A relativistic kinetic energy with a quartic potential in two dimensions

(a) A particle in two dimensions has H = √(p² + M²) + V with M = 0 and V = r⁴ − 4r² + 2r (ħ = c = 1). Enclose its lowest energy E₀ with angular momentum ℓ = 3.
(b) As in (a), with M = 1/2.
(c) As in (a), with M = 1.

Bounds are rounded outwards (lower ones down, upper ones up). Gaps and percentages come from the rounded numbers as printed.

(a) Writing ψ = r³e^(3iθ)f(r) makes f a radial function in 8 dimensions, on which |p| acts as it does there. As e^(−t|p|) preserves positivity, Barta's |p| ≥ (|p|φ)/φ holds for φ > 0. On the Poisson kernel b(b² + r²)^(−9/2), and on its integral over b, |p| acts as −∂/∂b.

φ = (9/4 + r²)^(−7/2) gives |p| ≥ (21/2)/(9/4 + r²). With U = V + (21/2)/(9/4 + r²),
  (4r² + 9)(U − 5/4) = 4r⁶ − 7r⁴ + 8r³ − 41r² + 18r + 123/4 = r(r − 7/5)²(4r³ + 56r²/5 + 413r/25 + 4038/125) + (2134/125)(r − 4/3)² + 1964r/9375 + 1799/4500 ≥ 0
so E₀ ≥ 5/4 = 1.25.

φ = (25/9 + r²)^(−9/2) gives |p| ≥ (40/3 − 3r²/5)/(25/9 + r²). With U = V + (40/3 − 3r²/5)/(25/9 + r²),
  (9r² + 25)(U − 4/3) = 9r⁶ − 11r⁴ + 18r³ − 587r²/5 + 50r + 260/3 = (r − 7/5)²(9r⁴ + 126r³/5 + 1048r²/25 + 10748r/125 + 4899/125) + 2(r − 11/5)² + 28r/3125 + 1597/9375 ≥ 0
so E₀ ≥ 4/3 > 1.33.

Upper bound. The state f = e^(−a²r²/2) has ⟨H⟩ = 35√π·a/32 + 20/a⁴ − 16/a² + 35√π/(16a). That is least near a = 1.55, and a = 3/2 gives E₀ ≤ 105√π/64 + 320/81 − 64/9 + 35√π/24 < 2.34.

So 1.33 ≤ E₀ ≤ 2.34, a gap of 29% of the height above M + min V (3.45). Numerically (uncertified) E₀ ≈ 2.142. On the same scale the lower bounds 1.25 and 1.33 miss it by 26% and 24%, and the upper by 5.7%.

(b) By Cauchy–Schwarz, √(p² + M²) ≥ k|p| + M√(1 − k²) for 0 ≤ k ≤ 1.

φ = (9/4 + r²)^(−7/2) gives |p| ≥ (21/2)/(9/4 + r²). With k = 24/25 and U = V + (24/25)((21/2)/(9/4 + r²)),
  (4r² + 9)(U − 59/50) = 4r⁶ − 7r⁴ + 8r³ − 1018r²/25 + 18r + 297/10 = (r − 7/5)²(4r⁴ + 56r³/5 + 413r²/25 + 4038r/125 + 169/125) + 16(r − 13/10)² + 218r/3125 + 63/6250 ≥ 0
so E₀ ≥ 59/50 + 7/50 = 33/25 = 1.32.

φ = (64/25 + r²)^(−9/2) gives |p| ≥ (64/5 − 5r²/8)/(64/25 + r²). With k = 24/25 and U = V + (24/25)((64/5 − 5r²/8)/(64/25 + r²)),
  (25r² + 64)(U − 5/4) = 25r⁶ − 36r⁴ + 50r³ − 1209r²/4 + 128r + 1136/5 = (r − 7/5)²(25r⁴ + 70r³ + 111r² + 1118r/5 + 4227/100) + 64(r − 3/2)² + r/10 + 877/2500 ≥ 0
so E₀ ≥ 5/4 + 7/50 = 139/100 = 1.39.

Upper bound. The state f = e^(−a²r²/2) has ⟨H⟩ ≤ √(4a² + 1/4) + 20/a⁴ − 16/a² + 35√π/(16a), by concavity of the root. That is least near a = 1.55, and a = 3/2 gives E₀ ≤ √37/2 + 320/81 − 64/9 + 35√π/24 < 2.47.

So 1.39 ≤ E₀ ≤ 2.47, a gap of 36% of the height above M + min V (3.00). Numerically (uncertified) E₀ ≈ 2.186. On the same scale the lower bounds 1.32 and 1.39 miss it by 29% and 27%, and the upper by 9.5%.

(c) φ = (49/25 + r²)^(−7/2) gives |p| ≥ (49/5)/(49/25 + r²). With k = 12/13 and U = V + (12/13)((49/5)/(49/25 + r²)),
  (25r² + 49)(U − 27/25) = 25r⁶ − 51r⁴ + 50r³ − 223r² + 98r + 56301/325 = r(r − 7/5)²(25r³ + 70r² + 96r + 908/5) + (2433/25)(r − 4/3)² + 198r/125 + 43/195 ≥ 0
so E₀ ≥ 27/25 + 5/13 = 476/325 > 1.46.

φ = (9/4 + r²)^(−9/2) gives |p| ≥ (12 − 2r²/3)/(9/4 + r²). With k = 12/13 and U = V + (12/13)((12 − 2r²/3)/(9/4 + r²)),
  (4r² + 9)(U − 9/8) = 4r⁶ − 7r⁴ + 8r³ − 1117r²/26 + 18r + 3555/104 = r(r − 7/5)²(4r³ + 56r²/5 + 413r/25 + 4038/125) + (49109/3250)(r − 3/2)² + 1263r/81250 + 1197/6500 ≥ 0
so E₀ ≥ 9/8 + 5/13 = 157/104 > 1.50.

Upper bound. The state f = e^(−a²r²/2) has ⟨H⟩ ≤ √(4a² + 1) + 20/a⁴ − 16/a² + 35√π/(16a), by concavity of the root. That is least near a = 1.55, and a = 3/2 gives E₀ ≤ √10 + 320/81 − 64/9 + 35√π/24 < 2.59.

So 1.50 ≤ E₀ ≤ 2.59, a gap of 42% of the height above M + min V (2.62). Numerically (uncertified) E₀ ≈ 2.312. On the same scale the lower bounds 1.46 and 1.50 miss it by 33% and 31%, and the upper by 11%.